From D towards DQG, one inequality at a time: AlCl₂ with Cl1–Al–Cl2 at 150°, (5e, 4o)

The model geometry is C2v, with these bond lengths in Å: each Al–Cl 2.11. Angle: Cl1–Al–Cl2 119°. From there the angle Cl1–Al–Cl2 is set to 150°. H is the Coulomb Hamiltonian of 5 electrons in the 4 natural orbitals of a ²A₁ CASSCF/def2-SVP solution, with 21 inner orbitals (10 a₁, 1 a₂, 2 b₁, 8 b₂) kept full. This finite model is defined by its integrals in double precision, and its lower bounds say nothing about the continuum.

Orbitals (C2v labels; main atomic weights):
1 (a₂): nonbonding π; Cl 3p 99%
2 (b₁): π(Al–Cl); Cl 3p 90%, Al 3p 10%
3 (a₁): on Al; Al 3s 55%, Al 3p 29%
4 (b₁): Al 3pπ

The determinant Φ with occupations |2210⟩ and unpaired spins up lies at −1160.6515 hartree. E is H's lowest doublet eigenvalue, in millihartree (mEh) from there, and −E will be called the correlation energy. Starting from the D lower bound, how much does each short violated inequality of type Q or G buy?

Energy bounds are rounded outwards (lower ones down, upper ones up). The gaps and percentages that follow come from the printed numbers, and are rounded up where marked ≤.

⟨H⟩ is linear in the one- and two-electron density matrices (the moments), so its minimum under conditions that every state obeys is a lower bound, here certified in interval arithmetic. The minimizing moments are called the optimum. With annihilators a, occupations n = a†a and their total N, ⟨B†B⟩ ≥ 0 for any linear combination B of monomials aa (D), a†a† (Q) or a†a (G). With S_z = S = 1/2, the sum rules are ⟨X(N↑ − 3)⟩ = ⟨X(N↓ − 2)⟩ = ⟨XS₊⟩ = 0 for X = 1 or a†a.

Full CI (5 ²A₁ functions) gives a state Ψ with the leading weights |2210⟩ 0.998, |0212⟩ 0.00078, |2012⟩ 0.00075 and occupations 1.998, 1.998, 1.000, 0.003. Ψ proves E ≤ −2.4960 and is numerically exact, so a lower bound's gap to that is its own slack. D gives E ≥ −1405.5, a gap of 56210% of the correlation energy, and DQG gives E ≥ −2.4961 (≤ 0.0041%, in 0.05 s). Each step below finds a few monomials that expose a violation in the last optimum, imposes the condition on all their combinations (a small block of its matrix), and minimizes again. Progress is given as a share of the way from D to DQG. Moments are uncertified, and those of the D optimum include the occupations 2.500, 2.465, 0.000, 0.035.

Step 1. The optimum violates G on orbitals 1 [nonbonding π] and 2 [π(Al–Cl)]. Take B₁ = a†₂↑a₁↓ and B₂ = a†₁↑a₂↓.
rounded mean of | Ψ | D
B₁†B₁ = n₁↓(1−n₂↑) = n₁↓ − n₁↓n₂↑ | 0.001 | 0.015
B₂†B₂ = (1−n₁↑)n₂↓ = n₂↓ − n₁↑n₂↓ | 0.001 | 0.000
B₁†B₂ = a†₁↓a₂↑a†₁↑a₂↓ = −a†₁↑a†₁↓a₂↓a₂↑ | −0.001 | 1.972
In the last column B₂ has a mean square of about zero, which by Cauchy–Schwarz leaves no room for such a cross term. For B = B₁ − B₂, ⟨B†B⟩ = 0.015 + 0.000 − 2×1.972 = −3.929, against 0.004 in Ψ. Then E ≥ −686.4, up by 719.1, and 51% of the way.

Step 2. The optimum violates G on orbitals 1 [nonbonding π] and 2 [π(Al–Cl)]. For B = a†₂↑a₁↑, B†B = n₁↑(1−n₂↑) = n₁↑ − n₁↑n₂↑ has the mean 0.001 in Ψ, but −1.459 in that optimum. Then E ≥ −446.2, up by 240.2, and 68% of the way.

Step 3. The optimum violates G on orbital 1 [nonbonding π]. For B = a†₁↑a₁↓, B†B = (1−n₁↑)n₁↓ = n₁↓ − n₁↑n₁↓ has the rounded mean 0.000 in Ψ, but −0.779 in that optimum. Then E ≥ −361.5, up by 84.7, and 74% of the way.

Step 4. The optimum violates G on orbital 2 [π(Al–Cl)]. For B = a†₂↑a₂↓, B†B = (1−n₂↑)n₂↓ = n₂↓ − n₂↑n₂↓ has the rounded mean 0.000 in Ψ, but −0.703 in that optimum. Then E ≥ −257.7, up by 103.8, and 82% of the way.

Step 5. The optimum violates G on orbitals 1 [nonbonding π] and 3 [on Al]. For B = a†₁↑a₃↓, B†B = (1−n₁↑)n₃↓ = n₃↓ − n₁↑n₃↓ has the rounded mean 0.000 in Ψ, but −1.177 in that optimum. Then E ≥ −234.4, up by 23.3, and 83% of the way.

Step 6. The optimum violates Q on orbital 3 [on Al]. For B = a†₃↑a†₃↓, B†B = (1−n₃↑)(1−n₃↓) = 1 − n₃↑ − n₃↓ + n₃↑n₃↓ has the rounded mean 0.000 in Ψ, but −0.632 in that optimum. Then E ≥ −108.2, up by 126.2, and 92% of the way.

Step 7. The optimum violates Q on orbitals 1 [nonbonding π], 2 [π(Al–Cl)] and 4 [Al 3pπ]. Take B₁ = a†₂↑a†₄↓ and B₂ = a†₁↑a†₁↓.
rounded mean of | Ψ | after step 6
B₁†B₁ = (1−n₂↑)(1−n₄↓) = 1 − n₂↑ − n₄↓ + n₂↑n₄↓ | 0.000 | 0.004
B₂†B₂ = (1−n₁↑)(1−n₁↓) = 1 − n₁↑ − n₁↓ + n₁↑n₁↓ | 0.001 | −0.027
B₁†B₂ = a₄↓a₂↑a†₁↑a†₁↓ = a†₁↑a†₁↓a₄↓a₂↑ | 0.000 | 0.343
The last column's −0.027 for B₂ is already impossible, and the cross term makes it worse. For B = B₁ − B₂, ⟨B†B⟩ = 0.004 − 0.027 − 2×0.343 = −0.709, against 0.001 in Ψ. Then E ≥ −89.0, up by 19.2, and 94% of the way.

Step 8. The optimum violates G on orbitals 1 [nonbonding π], 2 [π(Al–Cl)] and 4 [Al 3pπ]. Take B₁ = a†₂↓a₁↓ and B₂ = a†₁↑a₄↑.
rounded mean of | Ψ | after step 7
B₁†B₁ = n₁↓(1−n₂↓) = n₁↓ − n₁↓n₂↓ | 0.001 | 0.000
B₂†B₂ = (1−n₁↑)n₄↑ = n₄↑ − n₁↑n₄↑ | 0.001 | −0.060
B₁†B₂ = a†₁↓a₂↓a†₁↑a₄↑ = −a†₁↑a†₁↓a₄↑a₂↓ | 0.000 | 0.522
The last column's −0.060 for B₂ is already impossible, and the cross term makes it worse. For B = B₁ − B₂, ⟨B†B⟩ = 0.000 − 0.060 − 2×0.522 = −1.104, against 0.002 in Ψ. Then E ≥ −48.7, up by 40.3, and 97% of the way.

Step 9. The optimum violates Q on orbitals 1 [nonbonding π], 2 [π(Al–Cl)] and 4 [Al 3pπ]. Take B₁ = a†₁↓a†₄↑ and B₂ = a†₁↑a†₂↓.
rounded mean of | Ψ | after step 8
B₁†B₁ = (1−n₁↓)(1−n₄↑) = 1 − n₁↓ − n₄↑ + n₁↓n₄↑ | 0.000 | 0.072
B₂†B₂ = (1−n₁↑)(1−n₂↓) = 1 − n₁↑ − n₂↓ + n₁↑n₂↓ | 0.000 | −0.052
B₁†B₂ = a₄↑a₁↓a†₁↑a†₂↓ = a†₁↑a†₂↓a₄↑a₁↓ | 0.000 | −0.329
The last column's −0.052 for B₂ is already impossible, and the cross term makes it worse. For B = B₁ + B₂, ⟨B†B⟩ = 0.072 − 0.052 − 2×0.329 = −0.638, against 0.000 in Ψ. Then E ≥ −22.5, up by 26.2, and 99% of the way.

Step 10. The optimum violates G on orbitals 1 [nonbonding π], 2 [π(Al–Cl)] and 4 [Al 3pπ]. Take B₁ = a†₁↑a₂↓ and B₂ = a†₁↑a₄↓.
rounded mean of | Ψ | after step 9
B₁†B₁ = (1−n₁↑)n₂↓ = n₂↓ − n₁↑n₂↓ | 0.001 | 0.004
B₂†B₂ = (1−n₁↑)n₄↓ = n₄↓ − n₁↑n₄↓ | 0.001 | −0.007
B₁†B₂ = (1 − n₁↑)a†₂↓a₄↓ | 0.000 | −0.197
The last column's −0.007 for B₂ is already impossible, and the cross term makes it worse. For B = B₁ + B₂, ⟨B†B⟩ = 0.004 − 0.007 − 2×0.197 = −0.397, against 0.002 in Ψ. Then E ≥ −9.4, up by 13.1, and 99.5% of the way.

Some later steps, taken in the same way:
step | type | the block's lowest eigenvalue | E ≥ | of the way | gap over −E
15 | G | −0.013 | −6.2 | 99.7% | 148%
20 | Q | −0.0036 | −4.4 | 99.9% | 76%
30 | G | −0.00048 | −2.6 | 99.99% | 4.2%
40 | G | −0.000042 | −2.6 | 99.99% | 4.2%

At step 10, withdrawing the block of step 1, 2, 3, 4, 5, 6, 7, 8, 9 or 10 would cost 360.0, 62.2, 61.7, 163.4, under 0.1, 174.6, 52.5, 31.4, 37.4 or 13.1 mEh. After step 40, the whole matrices still have an eigenvalue of −0.00002 in Q and −0.00002 in G.